The mixture A₅B₄C₃ in a two-dimensional trap, with Coulomb forces

Five bosons A of mass 1, four bosons B of mass 4 and three bosons C of mass 2 move in ℝ², each with p²/2m + ½mx² (ħ = ω = 1). A pair at distance r has V = 0.1/r for AA, V = 0.1/r for AB, V = 0.1/r for AC, V = 0.1/r for BB, V = 0.1/r for BC and V = 0.1/r for CC. E is the ground-state energy.

Bounds, including those on the pairs' levels, are rounded outwards (lower ones down, upper ones up). The gap and its percentage come from the printed numbers.

The total mass is 5 + 16 + 6 = 27. Post's identity makes H − 1 a sum of pair terms ½wp² + ½kr² + V, with k = mm′/27 and w = (m + m′)²/(27mm′). Bazley's projection certifies their levels.
pair | number | k | w | √(wk) | first order | level ≥
AA | 10 | 1/27 | 4/27 | 0.07407 | 0.0741 + 0.1253 | 0.1682
AB | 20 | 4/27 | 25/108 | 0.1852 | 0.1852 + 0.1585 | 0.3193
AC | 15 | 2/27 | 1/6 | 0.1111 | 0.1111 + 0.1447 | 0.2255
BB | 6 | 16/27 | 4/27 | 0.2963 | 0.2963 + 0.2507 | 0.5088
BC | 12 | 8/27 | 1/6 | 0.2222 | 0.2222 + 0.2047 | 0.3937
CC | 3 | 4/27 | 4/27 | 0.1481 | 0.1481 + 0.1772 | 0.2905
So E ≥ 1 + 10 × 0.1682 + 20 × 0.3193 + 15 × 0.2255 + 6 × 0.5088 + 12 × 0.3937 + 3 × 0.2905 = 21.0992.

The internal kinetic energy of A₅, B₄ and C₃ can be reshared, since any normalized mix of pᵢ − P/N, pⱼ − P′/N′ and two species' relative momentum is conjugate to r, with P and P′ their total momenta. A share s from N bosons of total mass M gives like pairs w = 4s/M, and n unlike pairs √w = Σ√(s(N − 1)²/Mn) + √((M + M′)²/27MM′n). A gives 0.18 (was 5/27) to AA, 0.6 (was 16/27) to AB and 0.22 (was 2/9) to AC; B gives 0.19 (was 5/27) to AB, 0.59 (was 16/27) to BB and 0.22 (was 2/9) to BC; C gives 0.18 (was 5/27) to AC, 0.6 (was 16/27) to BC and 0.22 (was 2/9) to CC (1.0 s to optimize).
pair | w, rounded down | √(wk) | first order | level ≥
AA | 0.18 × 4/5 ≥ 0.14400 | 0.07303 | 0.0730 + 0.1262 | 0.1674
AB | [√(0.6 × 4/25) + √(0.19 × 9/320) + √(49/4800)]² ≥ 0.23423 | 0.1863 | 0.1863 + 0.1581 | 0.3202
AC | [√(0.22 × 16/75) + √(0.18 × 2/45) + √(121/12150)]² ≥ 0.16473 | 0.1105 | 0.1105 + 0.1451 | 0.2251
BB | 0.59 × 1/4 ≥ 0.14750 | 0.2956 | 0.2956 + 0.2509 | 0.5083
BC | [√(0.22 × 3/64) + √(0.6 × 1/18) + √(121/7776)]² ≥ 0.16717 | 0.2226 | 0.2226 + 0.2045 | 0.3939
CC | 0.22 × 2/3 ≥ 0.14666 | 0.1474 | 0.1474 + 0.1777 | 0.2899
Now E ≥ 1 + 10 × 0.1674 + 20 × 0.3202 + 15 × 0.2251 + 6 × 0.5083 + 12 × 0.3939 + 3 × 0.2899 = 21.1008.

From above take exp(−½Σar²), with a = 0.016 for AA, 0.11 for AB, 0.043 for AC, 0.42 for BB, 0.21 for BC and 0.09 for CC. A pair has ⟨r²⟩ = R and ⟨1/r⟩ = √(π/R), where R is its resistance in a network of conductances a. Modes within A have stiffness 5 × 0.016 + 4 × 0.11 + 3 × 0.043 = 0.649, within B have stiffness 5 × 0.11 + 4 × 0.42 + 3 × 0.21 = 2.86 and within C have stiffness 5 × 0.043 + 4 × 0.21 + 3 × 0.09 = 1.325. Energies are rounded up.
pair | R | (1/2)a(1/m + 1/m′) | (1/2)kR | ⟨V⟩ | all such pairs
AA | 2/0.649 ≈ 3.0817 | 0.01600 | 0.05707 | 0.10097 | 1.74040
AB | (4/5)/0.649 + (3/4)/2.86 + 1/2.7136 ≈ 1.86342 | 0.06875 | 0.13804 | 0.12985 | 6.73280
AC | (4/5)/0.649 + (2/3)/1.325 + 1/1.8196 ≈ 2.2854 | 0.03225 | 0.08465 | 0.11725 | 3.51225
BB | 2/2.86 ≈ 0.699301 | 0.10500 | 0.20721 | 0.21196 | 3.14502
BC | (3/4)/2.86 + (2/3)/1.325 + 1/3.0188 ≈ 1.09664 | 0.07875 | 0.16247 | 0.16926 | 4.92576
CC | 2/1.325 ≈ 1.5094 | 0.04500 | 0.11181 | 0.14427 | 0.90324
With the centre of mass, E ≤ 21.9595.

So 21.1008 ≤ E ≤ 21.9595. The gap 0.8587 is 9.4% of the trial state's Σ|⟨V⟩| = 9.10, and resharing gained little. Gaussians of the unrounded widths overshoot the reshared levels by totals of 0.1400 for AA, 0.2108 for AB, 0.1926 for AC, 0.0980 for BB, 0.1686 for BC and 0.0443 for CC, leaving 0.0044 for the trial state's extra kinetic energy and rounding.

Scaling every V gives:
V for AB | A's share to AB | Post | reshared | upper
0.02/r | 0.62 | 14.111 | 14.113 | 14.165
0.4/r | 0.58 | 38.631 | 38.632 | 44.789